Moment hierarchy for the spin-1/2 Heisenberg model on the line graph of the ruby lattice, J = (1, 1, 1, 1)

Spins 1/2 sit on the infinite line graph of the ruby lattice (a site on each of its bonds, with two sites joined if those bonds meet). Its 2D cell has twelve sites (A1 to A6, B1 to B6), and B5(−1,0) is B5 shifted by (−1,0) cells. Each cell's 36 bonds form four symmetry classes:
class 1, J₁ = 1: A1–B1, A1–B2, A2–B5(−1,0), A2–B6, A3–B1, A3–B2, A4–B3, A4–B4(0,1), A5–B3(0,−1), A5–B4, A6–B5, A6–B6(1,0) (making squares)
class 2, J₂ = 1: A1–B3, A1–B6, A2–B1, A2–B3(−1,0), A3–B4, A3–B5, A4–B2, A4–B6(0,1), A5–B1, A5–B5(0,−1), A6–B2, A6–B4(1,0) (making dodecagons)
class 3, J₃ = 1: A1–A2, A1–A4, A2–A5(−1,1), A3–A5, A3–A6, A4–A6(−1,1) (making hexagons)
class 4, J₄ = 1: B1–B4, B1–B6, B2–B3, B2–B5, B3–B5, B4–B6 (making triangles)
H = Σ J Sᵢ·Sⱼ counts each bond once, with ħ = 1. Bound the ground-state energy per site, e.

Bounds and proved ranges are rounded outwards (lower ends down, upper ends up), and a tiny safety margin can shift even round values. Gaps and percentages come from the printed numbers.

Let c₁, c₂, c₃, c₄ be the means of ⟨S·S⟩ over each class. Then e = c₁ + c₂ + 0.5 c₃ + 0.5 c₄. Squares give a first bound. Their four-spin terms cancel by S×S = iS, and an unbonded pair is given its extreme S·S.
Let S be A1's spin, and L₁ the sum over B1, B2, L₂ the sum over B3, B6 and L₃ the sum over A2, A4. For U = −2.9 S − 0.5 L₁ − 0.5 L₂ − 0.4 L₃ + iS×(L₁ + L₂ + 0.9 L₃) and V = 1.5 + S·(L₁ + L₂ + 0.9 L₃),
  0 ≤ U†·U + V² = 8.5575 + 9.7 S·L₁ + 9.7 S·L₂ + 8.71 S·L₃ + L₁² + 2L₁·L₂ + 1.75 L₁·L₃ + L₂² + 1.75 L₂·L₃ + 0.7675 L₃².
On average S·L₁ = 2c₁, S·L₂ = 2c₂, S·L₃ = 2c₃, L₁² ≤ 2, L₁·L₂ ≤ 0.5 + 2c₄, L₁·L₃ ≤ 0.5 + 2c₂, L₂² ≤ 2, L₂·L₃ ≤ 0.5 + 2c₁ and L₃² ≤ 2, so 22.9 c₁ + 22.9 c₂ + 17.42 c₃ + 4c₄ ≥ −16.8425.
Let S be B1's spin, and L₁ the sum over A1, A3, L₂ the sum over A2, A5 and L₄ the sum over B4, B6. For U = −2.8 S − 0.5 L₁ − 0.5 L₂ − 0.5 L₄ + iS×(L₁ + L₂ + L₄) and V = 1.4 + S·(L₁ + L₂ + L₄),
  0 ≤ U†·U + V² = 7.84 + 9.2 S·L₁ + 9.2 S·L₂ + 9.2 S·L₄ + L₁² + 2L₁·L₂ + 2L₁·L₄ + L₂² + 2L₂·L₄ + L₄².
On average S·L₁ = 2c₁, S·L₂ = 2c₂, S·L₄ = 2c₄, L₁² ≤ 2, L₁·L₂ ≤ 0.5 + 2c₃, L₁·L₄ ≤ 0.5 + 2c₂, L₂² ≤ 2, L₂·L₄ ≤ 0.5 + 2c₁ and L₄² = 1.5 + 2c₄, so 22.4 c₁ + 22.4 c₂ + 4c₃ + 20.4 c₄ ≥ −16.34.
Multiplying by 0.02437 and 0.01973 and adding gives e ≥ −0.73284 + R, with the remainder R = −0.00003 c₁ − 0.00003 c₂ − 0.00345 c₃ + 0.00003 c₄ (rounded away from zero). Since c₁ ≤ 1/4, c₂ ≤ 1/4, c₃ ≤ 1/4 and c₄ ≥ −3/4, R ≥ −0.0009. So e ≥ −0.7338.

Any state bounds e from above. These repeat a unit along the given cell vectors, perhaps with commuting or disjoint gates on top, so that interval arithmetic can evaluate them on the infinite lattice.
optimized unit | repeated by | e ≤
twelve unentangled spins | (1,0) (0,1) | −0.25 + 10⁻⁶
twelve spins with 36 commuting gates exp(−iθSᶻSᶻ), one a bond, in local axes | (1,0) (0,1) | −0.4301
one 12-site cluster | (1,0) (0,1) | −0.4443
one 12-site cluster joined by two 4-site gates | (1,0) (0,1) | −0.4770

The matrix ⟨P†Q⟩ over any list of operators is positive semidefinite in every state. A ground state averaged over symmetries keeps its energy, so entries can be equated under translations and 12 point operations, and many vanish or coincide by spin symmetries and time reversal. Optimizing over the remaining entries, or moments, is a semidefinite program, whose dual certificate is verified in interval arithmetic. Lists are centred on A1 and B1, with 1 included, and reach is the sum of an operator's sites' distances from the centre, in bonds. For example, with A1, B1, B3 as sites 0 to 2, the matrix's real part, summed over components, includes
P \ Q | S₀ | S₁ | S₂ | iS₀×S₁ | iS₀×S₂
S₀ | 3/4 | c₁ | c₂ | −c₁ | −c₂
S₁ | c₁ | 3/4 | ⟨S₁·S₂⟩ | c₁ | 0
S₂ | c₂ | ⟨S₁·S₂⟩ | 3/4 | 0 | c₂
iS₀×S₁ | −c₁ | c₁ | 0 | 3/8 − (1/2)c₁ | (1/2)⟨S₁·S₂⟩
iS₀×S₂ | −c₂ | 0 | c₂ | (1/2)⟨S₁·S₂⟩ | 3/8 − (1/2)c₂

rung | operators added (how many at each centre) | moments | e ≥ | relative gap to −0.4770 | uncertified c₁, c₂, c₃, c₄ | seconds
1 | Sᵢ to reach 1 (7+7) | 14 | −0.7501 | 57% | −0.29, −0.29, −0.18, −0.18 | <0.1
2 | Sᵢ to reach 2 (22+20) | 47 | −0.7501 | 57% | −0.24, −0.31, −0.19, −0.19 | <0.1
3 | Sᵢ·Sⱼ on bonds to reach 4 (50+45) | 290 | −0.6354 | 33% | −0.21, −0.21, −0.21, −0.21 | 0.1
4 | Sᵢ×Sⱼ on bonds to reach 3 (30+29) | 562 | −0.5668 | 19% | −0.24, −0.21, −0.12, −0.11 | 0.3
5 | rank-2 SᵢSⱼ on bonds to reach 3 (30+29) | 562 | −0.5668 | 19% | −0.24, −0.21, −0.12, −0.11 | 0.4
6 | products of spins two steps apart to reach 2 (72+63) | 1320 | −0.5644 | 18% | −0.25, −0.20, −0.13, −0.11 | 2
7 | three-spin products to reach 2 (60+60) | 1320 | −0.5553 | 16% | −0.24, −0.21, −0.12, −0.09 | 2
8 | Sᵢ·Sⱼ on bonds to reach 7 (158+150); Sᵢ×Sⱼ on bonds to reach 4 (50+45); rank-2 SᵢSⱼ on bonds to reach 4 (50+45); three-spin products to reach 3 (140+148) | 4004 | −0.5324 | 12% | −0.31, −0.12, −0.10, −0.10 | 34
Rank 2 is the symmetric traceless part of the tensor product, and pairs two steps apart get all three products. Three-spin products live on connected triples, as Sᵢ(Sⱼ·Sₖ) and Sᵢ·(Sⱼ×Sₖ).

Starting from rung 7's −0.5553, each group of operators is either dropped or extended by one shell, and the extensions' gains were used to choose rung 8:
operators | e ≥ if dropped | next reach (how many) | moments | e ≥ if extended
Sᵢ | −0.5586 | 3 (45+42) | 1863 | −0.5550
Sᵢ·Sⱼ on bonds | −0.5570 | 5 (82+75) | 1801 | −0.5467
Sᵢ×Sⱼ on bonds | −0.5595 | 4 (50+45) | 1861 | −0.5537
rank-2 SᵢSⱼ on bonds | −0.5553 | 4 (50+45) | 1861 | −0.5553
products of spins two steps apart | −0.5572 | 3 (174+177) | 2938 | −0.5532
three-spin products | −0.5644 | 3 (140+148) | 1882 | −0.5338
Dropping three-spin products costs most, 0.0091 or 12% of that rung's gap. Of the extensions that were run, that of three-spin products gains most, 0.0215 or 27% of that rung's gap. Adding Sᵢ·Sⱼ on bonds gained 0.1147 at first, but only 0.0017 of that is lost by dropping them now.

Rung 8 raises the −0.7338 worked out above to −0.5324, with a separate certificate that isn't printed. So −0.5324 ≤ e ≤ −0.4770, which is 0.2270 to 0.2824 below the unentangled state's −0.25. Diagonalizing 12 sites with periods (1,0) (0,1) gives an uncertified −0.5372, which the lower bound rules out for the infinite lattice. Minimizing and maximizing a mean under rung 7 and e ≤ −0.4770 bounds it too.
symmetry-averaged mean | rung 8, uncertified | best trial state | proved range
c₁ | −0.309 | −0.207 | −0.501 to 0.153
c₂ | −0.122 | −0.126 | −0.473 to 0.158
c₃ | −0.102 | −0.141 | not run
c₄ | −0.100 | −0.147 | −0.251 to 0.235
S·S on A1–A3 (2 steps) | 0.123 | not run | ≥ −0.438
S·S on A1–B4 (2 steps) | 0.061 | not run | −0.242 to 0.189
S·S on A1–B1(0,1) (3 steps) | −0.025 | not run | ≥ −0.438
S·S on A1–A3(−1,1) (3 steps) | −0.014 | not run | not run
S·S on A1–B3(−1,1) (4 steps) | −0.025 | not run | not run

At other values of the spin S, rung 7 and a state with commuting gates, its repeating unit and angles chosen afresh for each row, give these bounds, beside the rung's uncertified means, all divided by S²:
S | e/S² ≥ | e/S² ≤ | relative gap | c₁ | c₂ | c₃ | c₄ | S·S on A1–A3
1 | −1.6441 | −1.3463 | 22% | −0.73 | −0.61 | −0.34 | −0.27 | 0.23
3/2 | −1.4364 | −1.2270 | 17% | −0.65 | −0.53 | −0.28 | −0.22 | 0.24
2 | −1.3302 | −1.1722 | 13% | −0.62 | −0.49 | −0.25 | −0.19 | 0.25
5/2 | −1.2657 | −1.1340 | 12% | −0.60 | −0.47 | −0.23 | −0.17 | 0.26
3 | −1.2223 | −1.1112 | 10% | −0.59 | −0.45 | −0.21 | −0.15 | 0.27